A sum of squares for a Heisenberg magnet on a triangular prism

Site i has spin sᵢ and spin vector Sᵢ (ħ = 1). Enclose the lowest eigenvalue E₀ of
  (a) H = 2S₁·S₂ + 2S₁·S₃ + 3S₁·S₄ + 2S₂·S₃ + 3S₂·S₅ + 3S₃·S₆ + 2S₄·S₅ + 2S₄·S₆ + 2S₅·S₆, with all spins 1/2
  (b) H = 5S₁·S₂ + 3S₁·S₃ + 5S₁·S₄ + 5S₂·S₃ + 5S₂·S₅ + 4S₃·S₆ + 5S₄·S₅ + 3S₄·S₆ + 5S₅·S₆, with all spins 1/2

Bounds are rounded outwards (lower ones down, upper ones up). Percentages come from the rounded numbers as printed.

(a) The aim is to write the energy as a constant plus squares A†A, whose means cannot be negative. Write [i j] for 4Sᵢ·Sⱼ. For spins ½, [i j]² = 3 − 2[i j] and [i j][j k] + [j k][i j] = 2[i k]. H is unchanged by the site permutations (1 5 3 4 2 6) and (1 2)(4 5). Average the ground state over the group that these generate, and write ≃ between operators that then have equal means. Let K = 4H ≃ 12[1 2] + 9[1 4], and take
  A₁ = 11 + 4[1 4] − [3 4] + 2[4 5] + 2[4 6]
    A₁² = 196 + 56[1 4] − 24[3 4] + 36[4 5] + 36[4 6] − 8[1 3] + 16[1 5] + 16[1 6] − 4[3 5] − 4[3 6] + 8[5 6] ≃ 196 + 52[1 4] + 4[1 5] + 72[1 2]
Let W = A₁², and compare it with the energy term by term:
operator | coefficient in W | in 6K
[1 2] | 72 | 72
[1 4] | 52 | 54
[1 5] | 4 | 0
1 | 196 | 0
So 6K ≃ W − 196 + 2[1 4] − 4[1 5]. As ⟨W⟩ ≥ 0 and each bracket is −3 or 1, 4E₀ ≥ (−196 − 6 − 4)/6 = −103/3 ≥ −34.3334.

For an upper bound, take 4a − b − c, where a = (1,4)(2,5)(3,6), b = (1,5)(2,6)(3,4), c = (1,6)(2,4)(3,5) are products of singlets (↑↓ − ↓↑)/√2. Between two of them, Sᵢ·Sⱼ is −3/4 or 3/4 times the overlap if their bonds link i to j in an odd or even number of steps, and otherwise 0. So
  ⟨a|H|a⟩ = (3/4)(−3 − 3 − 3) = −27/4
  ⟨a|b⟩ = 1/4, ⟨a|H|b⟩ = (3/16)(2 + 2 − 3 + 2 − 3 − 3 + 2 + 2 + 2) = 9/16
  ⟨a|c⟩ = 1/4, ⟨a|H|c⟩ = (3/16)(2 + 2 − 3 + 2 − 3 − 3 + 2 + 2 + 2) = 9/16
  ⟨b|H|b⟩ = (3/4)(0) = 0
  ⟨b|c⟩ = 1/4, ⟨b|H|c⟩ = (3/16)(2 + 2 − 3 + 2 − 3 − 3 + 2 + 2 + 2) = 9/16
  ⟨c|H|c⟩ = (3/4)(0) = 0
and ⟨H⟩ = [16·(−27/4) − 8·(9/16) − 8·(9/16) + 2·(9/16)]/[16 − 8·(1/4) − 8·(1/4) + 1 + 2·(1/4) + 1] = −927/116 ≤ −7.9913.

Hence −8.5834 ≤ E₀ ≤ −7.9913, a gap of 7.4% of the trial energy's depth below the spectrum's mean (at 0). Numerically (uncertified) E₀ ≈ −7.9926, so the lower bound has over 99% of the slack.

(b) H is unchanged by the site permutation (1 4)(2 5)(3 6). Average the ground state over the group that this generates, and write ≃ between operators that then have equal means. Let K = 4H ≃ 10[1 2] + 6[1 3] + 5[1 4] + 10[2 3] + 5[2 5] + 4[3 6], and take
  A₁ = 9 + 4[1 5] + 4[2 5] + 6[3 5] + 3[4 5] + 4[5 6]
    A₁² = 360 + 40[1 5] + 40[2 5] + 36[3 5] + 36[4 5] + 40[5 6] + 32[1 2] + 48[1 3] + 24[1 4] + 32[1 6] + 48[2 3] + 24[2 4] + 32[2 6] + 36[3 4] + 48[3 6] + 24[4 6] ≃ 360 + 64[1 5] + 40[2 5] + 68[2 6] + 68[1 2] + 88[2 3] + 72[1 3] + 24[1 4] + 68[1 6] + 48[3 6]
  A₂ = 3 + [1 4] + [1 5] + [4 5]
    A₂² = 18 + 6[1 4] + 6[1 5] + 6[4 5] ≃ 18 + 6[1 4] + 6[1 5] + 6[1 2]
  A₃ = [1 6] + 3[2 6] + [5 6]
    A₃² = 33 − 2[1 6] + 6[1 2] + 2[1 5] − 18[2 6] + 6[2 5] − 2[5 6] ≃ 33 − 2[1 6] + 6[1 2] + 2[1 5] − 18[2 6] + 6[2 5] − 2[2 3]
  A₄ = 6 − 5[1 5] − 3[1 6] + 2[5 6]
    A₄² = 150 − 122[1 5] − 74[1 6] + 46[5 6] ≃ 150 − 122[1 5] − 74[1 6] + 46[2 3]
Let W = 6A₁² + 33A₂² + 19A₃² + 5A₄²:
operator | in W | in 72K
[1 2] | 6·68 + 33·6 + 19·6 = 720 | 720
[1 3] | 6·72 = 432 | 432
[1 4] | 6·24 + 33·6 = 342 | 360
[2 3] | 6·88 + 19·(−2) + 5·46 = 720 | 720
[2 5] | 6·40 + 19·6 = 354 | 360
[3 6] | 6·48 = 288 | 288
[1 5] | 6·64 + 33·6 + 19·2 + 5·(−122) = 10 | 0
[2 6] | 6·68 + 19·(−18) = 66 | 0
[1 6] | 6·68 + 19·(−2) + 5·(−74) = 0 | 0
1 | 6·360 + 33·18 + 19·33 + 5·150 = 4131 | 0
So 72K ≃ W − 4131 + 18[1 4] + 6[2 5] − 10[1 5] − 66[2 6]. Thus 4E₀ ≥ (−4131 − 54 − 18 − 10 − 66)/72 = −4279/72 ≥ −59.4306.

For an upper bound, take a + b + c, where a = (1,2)(3,6)(4,5), b = (1,4)(2,5)(3,6), c = (1,4)(2,3)(5,6). So
  ⟨a|H|a⟩ = (3/4)(−5 − 4 − 5) = −21/2
  ⟨a|b⟩ = 1/2, ⟨a|H|b⟩ = (3/8)(−5 − 5 − 5 − 4 − 5) = −9
  ⟨a|c⟩ = 1/4, ⟨a|H|c⟩ = (3/16)(−5 + 3 − 5 − 5 − 5 − 4 − 5 + 3 − 5) = −21/4
  ⟨b|H|b⟩ = (3/4)(−5 − 5 − 4) = −21/2
  ⟨b|c⟩ = 1/2, ⟨b|H|c⟩ = (3/8)(−5 − 5 − 5 − 4 − 5) = −9
  ⟨c|H|c⟩ = (3/4)(−5 − 5 − 5) = −45/4
and ⟨H⟩ = [−21/2 + 2·(−9) + 2·(−21/4) − 21/2 + 2·(−9) − 45/4]/[1 + 2·(1/2) + 2·(1/4) + 1 + 2·(1/2) + 1] = −315/22 ≤ −14.3181.

Hence −14.8577 ≤ E₀ ≤ −14.3181, a gap of 3.8% of the trial energy's depth below the spectrum's mean (at 0). Numerically E₀ ≈ −14.3421, so the lower bound has 96% of the slack.